The Hartree–Fock weight in GeCl₂, from energy moments

GeCl₂ lies in the yz plane, with z pointing from Ge along the bisector of its two equal bonds. It has Ge–Cl = 2.21 Å and ∠ClGeCl = 101°. Ĥ is the Coulomb Hamiltonian of 16 electrons (50 more are frozen) in 11 orbitals: 8b₂² 13a₁² 9b₂² 14a₁² 5b₁² 3a₂² 10b₂² 15a₁² of Hartree–Fock (RHF) in cc-pVDZ, and the 3 virtual combinations closest to the STO-3G space. Its rounded integrals define a finite-basis problem, not the continuum one. Energies are in mEh, with totals counted from E(RHF) = −2994.431 Eh. The Fock levels are 8b₂ −1074 (95% on Cl), 13a₁ −675 (54% on Ge), 9b₂ −525 (80% on Cl), 14a₁ −497 (88% on Cl), 5b₁ −486 (90% on Cl), 3a₂ −460 (100% on Cl), 10b₂ −448 (100% on Cl), 15a₁ −390 (52% on Ge), 6b₁ 55 (91% on Ge), 11b₂ 213 (76% on Ge) and 16a₁ 215 (69% on Ge). Percentages are uncertified weights of orbitals on sets of like atoms and, below, of vectors in excitations i → a of the RHF determinant (only the largest are listed).

ψ is the lowest of 2351 ¹A₁ states (in C₂v), with energy E₀. Bound w = |⟨Φ|ψ⟩|², for the RHF determinant Φ, from its Lanczos coefficients a_k (diagonal) and b_k, which encode its energy moments, and a sharp floor under the second level. Bounds are rounded outwards. Widths are taken from the printed bounds; other table entries, intermediate steps and diagnostics use unrounded values.

As exceptions, (V/D)², the share of the variance and the share of the slack come from the printed numbers.

The second ¹A₁ level (80% 5b₁ → 6b₁), rounded down, is β = 238. A verified Cholesky factorization of Ĥ − β plus a rank-one term proves that only ψ lies below it (this step needs the whole matrix, and is not timed below). So w is Φ's whole weight below 238. These are the heaviest excitations in ψ, each with the norm V and mean energy D of its part of ĤΦ, and the first-order weight (V/D)² (all uncertified):
excitation | coupling V | energy D | (V/D)² | weight in ψ
13a₁ 15a₁ → 6b₁² | 50 | 765 | 0.0043 | 0.0056
15a₁² → 6b₁² | 36 | 446 | 0.0065 | 0.0055
15a₁² → 11b₂² | 52 | 736 | 0.0050 | 0.0039
9b₂ 15a₁ → 11b₂ 16a₁ | 53 | 930 | 0.0032 | 0.0034
13a₁² → 6b₁² | 50 | 1006 | 0.0025 | 0.0025

Their V² make up 29% of the variance, b₁² = 202.70². With a₁ = 0, Cantelli's inequality gives w ≥ 238²/(238² + 202.70²) ≈ 0.579. Next, a₂ = 1118.72, so the Ritz values are 559.36 ∓ √(559.36² + 202.70²) = −35.59 and 1154.31. As E₀ is below the first, averaging (Ĥ − 1154.31)² in Φ gives w ≤ (202.70² + 1154.31²)/1189.90² ≈ 0.971 (Gauss). For the other side, the pivots of the Lanczos matrix minus β start from d₁ = −238, with d₂ = 1118.72 − 238 + 202.70²/238 = 1053.4. Closing the chain with a* = β + b₂²/d₂ = 238 + 527.70²/1053.4 = 502.4 makes β an eigenvalue, with the levels −60.1, 238 and 1443.2 (Gauss–Radau) and the lowest eigenvector (1, −0.2965, 0.2781). No spectrum with these moments has less weight below β (Chebyshev–Markov–Stieltjes), so w ≥ 1/(1 + 0.2965² + 0.2781²) ≈ 0.858.

Repeating this for 10 steps (34 ms to find a_k and b_k), the lowest levels also enclose E₀ (Lehmann, Ritz). The last column uses the uncertified w = 0.94996:
k | a_k | b_k | d_k | a* | E₀ ≥ | E₀ ≤ | w ≥ | w ≤ | width/(1 − w)
1 | 0 | 203 | −238 | 65 | −172.7 | 0 | 0.579 | 1 | 8.4
2 | 1119 | 528 | 1053 | 502 | −60.1 | −35.5 | 0.858 | 0.971 | 2.3
3 | 2004 | 1034 | 1501 | 950 | −46.7 | −40.1 | 0.921 | 0.960 | 0.78
4 | 2721 | 1492 | 1771 | 1495 | −43.9 | −41.4 | 0.938 | 0.956 | 0.36
5 | 3500 | 1801 | 2005 | 1856 | −43.0 | −41.9 | 0.9447 | 0.9532 | 0.17
6 | 4156 | 2037 | 2300 | 2042 | −42.61 | −42.12 | 0.9475 | 0.9519 | 0.088
7 | 4198 | 1730 | 2156 | 1626 | −42.44 | −42.24 | 0.9490 | 0.9511 | 0.042
8 | 3185 | 1791 | 1559 | 2295 | −42.391 | −42.295 | 0.9495 | 0.9507 | 0.024
9 | 4036 | 1841 | 1741 | 2184 | −42.372 | −42.326 | 0.94974 | 0.95032 | 0.012
10 | 4067 | 1807 | 1883 | 1972 | −42.362 | −42.341 | 0.94986 | 0.95016 | 0.0060

At k = 3, 74% of the slack is in the lower bound, whose spectrum puts 0.051 at 238. The true second level has 0.0033, and the heaviest excited levels have 0.0033 at 238 (80% 5b₁ → 6b₁), 0.0051 at 563 (42% 13a₁ → 16a₁) and 0.0029 at 1142 (8.7% 13a₁² → 16a₁²), uncertified. Lowering β to 98 or 14 would leave w ≥ 0.841 or 0.524. Knowing E₀ = −42.35 would give Eckart's w ≥ 238/280.35 ≈ 0.848, and Gordon's w ≤ 1/(1 + (42.35/202.70)²) ≈ 0.959, and then [0.936, 0.953] at k = 2, [0.9463, 0.9513] at k = 3 and [0.9486, 0.9506] at k = 4.

Varying Ge–Cl, with new orbitals each time:
Ge–Cl | b₁ | a₂ | b₂ | β | w ≥ (Cantelli) | w at k = 2 | w later | heaviest excitation
1.90 Å | 200 | 1355 | 598 | 348 | 0.751 | [0.921, 0.980] | [0.9619, 0.9664] at k = 5 | 0.83% 15a₁² → 6b₁²
2.21 Å | 203 | 1119 | 528 | 238 | 0.579 | [0.858, 0.971] | [0.9475, 0.9519] at k = 6 | 0.56% 13a₁ 15a₁ → 6b₁²
2.60 Å | 200 | 905 | 449 | 134 | 0.308 | [0.726, 0.958] | [0.9257, 0.9292] at k = 8 | 0.76% 13a₁² → 6b₁²
3.00 Å | 198 | 775 | 396 | 59 | 0.081 | [0.508, 0.946] | [0.8917, 0.8948] at k = 11 | 1.3% 9b₂ 15a₁ → 16a₁ 11b₂

So w falls at each step from 1.90 Å to 3.00 Å.